Order of two Bloch levels at Z in a tetragonal lattice with space group P4̄m2

A particle in the infinite continuum has H = −∇² + V, with

V = 0.1 C₁ − 0.05 C₂ + 0.1 C₃
C₁ = cos z
C₂ = cos x + cos y
C₃ = cos x sin 2z − cos y sin 2z

The coordinates are the phases bᵢ·r of the cell's reciprocal basis, so ∇² = ∂x² + ∂y² + 0.25∂z², with energies in units of ħ²b₁²/2m. Reciprocal vectors G = (h, j, l) have integer entries, and |G|² = h² + j² + 0.25l².

At Bloch vector k = (0, 0, 1/2), sector A is even under (x, y, z) → (−x, y, z), and odd under (−y, −x, −z). Sector B is even under (−x, y, z) and (−y, −x, −z). Bound their lowest levels, E_A and E_B, and Δ = E_B − E_A.

Bounds are rounded outwards (lower ones down, upper ones up). Percentages, and bounds on Δ for this V, come from the printed numbers.

Term by term V ≥ −(0.1×1 + 0.05×2 + 0.1×2) = −0.4, and subdividing the cell proves V ≥ v = −0.274.

Sector A has symmetrized waves of kinetic energy 0.0625, 0.5625, 1.0625, …, of which nine are needed.

function | kinetic energy t | mean square
f₁ = sin(z/2) | 0.0625 | 1/2
f₂ = sin(3z/2) | 0.5625 | 1/2
f₃ = cos x cos(z/2) − cos y cos(z/2) | 1.0625 | 1/2
f₄ = cos x sin(z/2) + cos y sin(z/2) | 1.0625 | 1/2
f₅ = cos x cos(3z/2) − cos y cos(3z/2) | 1.5625 | 1/2
f₆ = cos x sin(3z/2) + cos y sin(3z/2) | 1.5625 | 1/2
f₇ = sin(5z/2) | 1.5625 | 1/2
f₈ = cos x cos(5z/2) − cos y cos(5z/2) | 2.5625 | 1/2
f₉ = cos x cos(7z/2) − cos y cos(7z/2) | 4.0625 | 1/2

C₁f₁ = −(1/2) f₁ + (1/2) f₂
C₂f₁ = f₄
C₃f₁ = (1/2) f₅ − (1/2) f₈
Vf₁ = −0.05 f₁ + 0.05 f₂ − 0.05 f₄ + 0.05 f₅ − 0.05 f₈
C₁f₂ = (1/2) f₁ + (1/2) f₇
C₂f₂ = f₆
C₃f₂ = (1/2) f₃ − (1/2) f₉
Vf₂ = 0.05 f₁ + 0.05 f₃ − 0.05 f₆ + 0.05 f₇ − 0.05 f₉

So f₁ has energy θ = 0.0625 − 0.05 = 0.0125, and squared couplings (after normalization) w₂ = 0.05² = 0.0025, w₄ = 0.05² = 0.0025, w₅ = 0.05² = 0.0025 and w₈ = 0.05² = 0.0025. Orthogonal to f₁ and f₂, H ≥ t + v ≥ 1.0625 − 0.274 = 0.7885. So E = 0.0017 is a lower bound if the Schur complement of H − E on f₁ and f₂ is nonnegative. Each other function lowers that by at most the product of its couplings over t + v − E, which leaves 1/2 × [[a, b], [b, c]], with
a = 0.0108 − 0.0025/0.7868 − 0.0025/1.2868 − 0.0025/2.2868 ≥ 0.00458
c = 0.5608 − 0.0025/0.7868 − 0.005/1.2868 − 0.0025/3.7868 ≥ 0.55307
b = 0.05
As a > 0 and ac ≥ b², E_A ≥ 0.0017. From above, f₁ + u f₂ has energy (0.0125 + 0.1 u + 0.5625 u²)/(1 + u²), and u = −0.09 gives E_A ≤ 0.0080.

Sector B starts at t = 0.0625, 0.5625, 1.0625, …, of which nine are needed.

function | t | mean square
g₁ = cos(z/2) | 0.0625 | 1/2
g₂ = cos(3z/2) | 0.5625 | 1/2
g₃ = cos x cos(z/2) + cos y cos(z/2) | 1.0625 | 1/2
g₄ = cos x sin(z/2) − cos y sin(z/2) | 1.0625 | 1/2
g₅ = cos x cos(3z/2) + cos y cos(3z/2) | 1.5625 | 1/2
g₆ = cos x sin(3z/2) − cos y sin(3z/2) | 1.5625 | 1/2
g₇ = cos(5z/2) | 1.5625 | 1/2
g₈ = cos x sin(5z/2) − cos y sin(5z/2) | 2.5625 | 1/2
g₉ = cos x sin(7z/2) − cos y sin(7z/2) | 4.0625 | 1/2

C₁g₁ = (1/2) g₁ + (1/2) g₂
C₂g₁ = g₃
C₃g₁ = (1/2) g₆ + (1/2) g₈
Vg₁ = 0.05 g₁ + 0.05 g₂ − 0.05 g₃ + 0.05 g₆ + 0.05 g₈
C₁g₂ = (1/2) g₁ + (1/2) g₇
C₂g₂ = g₅
C₃g₂ = (1/2) g₄ + (1/2) g₉
Vg₂ = 0.05 g₁ + 0.05 g₄ − 0.05 g₅ + 0.05 g₇ + 0.05 g₉

Here θ = 0.0625 + 0.05 = 0.1125, and w₂ = 0.05² = 0.0025, w₃ = 0.05² = 0.0025, w₆ = 0.05² = 0.0025 and w₈ = 0.05² = 0.0025. Keeping g₁ and g₂, with E = 0.1001 below 1.0625 − 0.274:
a = 0.0124 − 0.0025/0.6884 − 0.0025/1.1884 − 0.0025/2.1884 ≥ 0.00552
c = 0.4624 − 0.0025/0.6884 − 0.005/1.1884 − 0.0025/3.6884 ≥ 0.45388
b = 0.05
As a > 0 and ac ≥ b², E_B ≥ 0.1001. From above, g₁ + u g₂ has energy (0.1125 + 0.1 u + 0.5625 u²)/(1 + u²), and u = −0.11 gives E_B ≤ 0.1071.

So far 0.0921 ≤ Δ ≤ 0.1054, which already puts A lower. Now let P project on a sector's n functions of least kinetic energy, listed above or not. Ritz's upper bound ignores the rest. Schur's lower bound keeps the couplings to them, but lowers V to −0.274 among them. Aronszajn's lowers W = V + 0.274 ≥ 0 to WP(PWP)⁻¹PW, and also bounds the second level, which Temple's inequality needs.

sector | n | Ritz (upper) | Schur | Aronszajn | Temple | (upper − best lower)/splitting | time
A | 1 | 0.013 | −0.003 | −0.002 | −0.022 | 15% | 20 ms
A | 4 | 0.0056 | 0.0024 | 0.0024 | −0.0037 | 3.2% | 6 ms
A | 11 | 0.002837 | 0.002823 | 0.002823 | 0.002742 | 0.014% | 6 ms
A | 27 | 0.00282435 | 0.00282405 | 0.00282405 | 0.00282064 | 0.00030% | 8 ms
B | 1 | 0.113 | 0.092 | 0.093 | 0.061 | 20% | 6 ms
B | 4 | 0.1046 | 0.1012 | 0.1012 | 0.0932 | 3.4% | 6 ms
B | 11 | 0.101817 | 0.101799 | 0.101799 | 0.101673 | 0.018% | 7 ms
B | 27 | 0.10180083 | 0.10180052 | 0.10180053 | 0.10179639 | 0.00030% | 8 ms

Hence 0.09897618 ≤ Δ ≤ 0.09897678, and A is lower. Among all the levels at this k (uncertified), E_A is band 1 and E_B is band 2.

First-order perturbation theory gives Δ = 0.1. Second order gives 0.0125 − 0.0025/0.5 − 0.0025/1 − 0.0025/1.5 − 0.0025/2.5 ≈ 0.002333 for A, which is provably too low, by about 0.50% of |Δ|. For B it gives 0.1125 − 0.0025/0.5 − 0.0025/1 − 0.0025/1.5 − 0.0025/2.5 ≈ 0.102333, which is provably too high, by about 0.54% of |Δ|.

By Hellmann–Feynman, ⟨C⟩ is a level's slope in that term's amplitude. The means in the converged states are uncertified, and the last column is proved.

term | mean in f₁ | in state A | in g₁ | in state B | Δ without the term
C₁ | −1/2 | −0.59 | 1/2 | 0.38 | [−0.000001, 0.000001]
C₂ | 0 | 0.10 | 0 | 0.10 | [0.0989, 0.0990]
C₃ | 0 | −0.05 | 0 | −0.05 | [0.0990, 0.0991]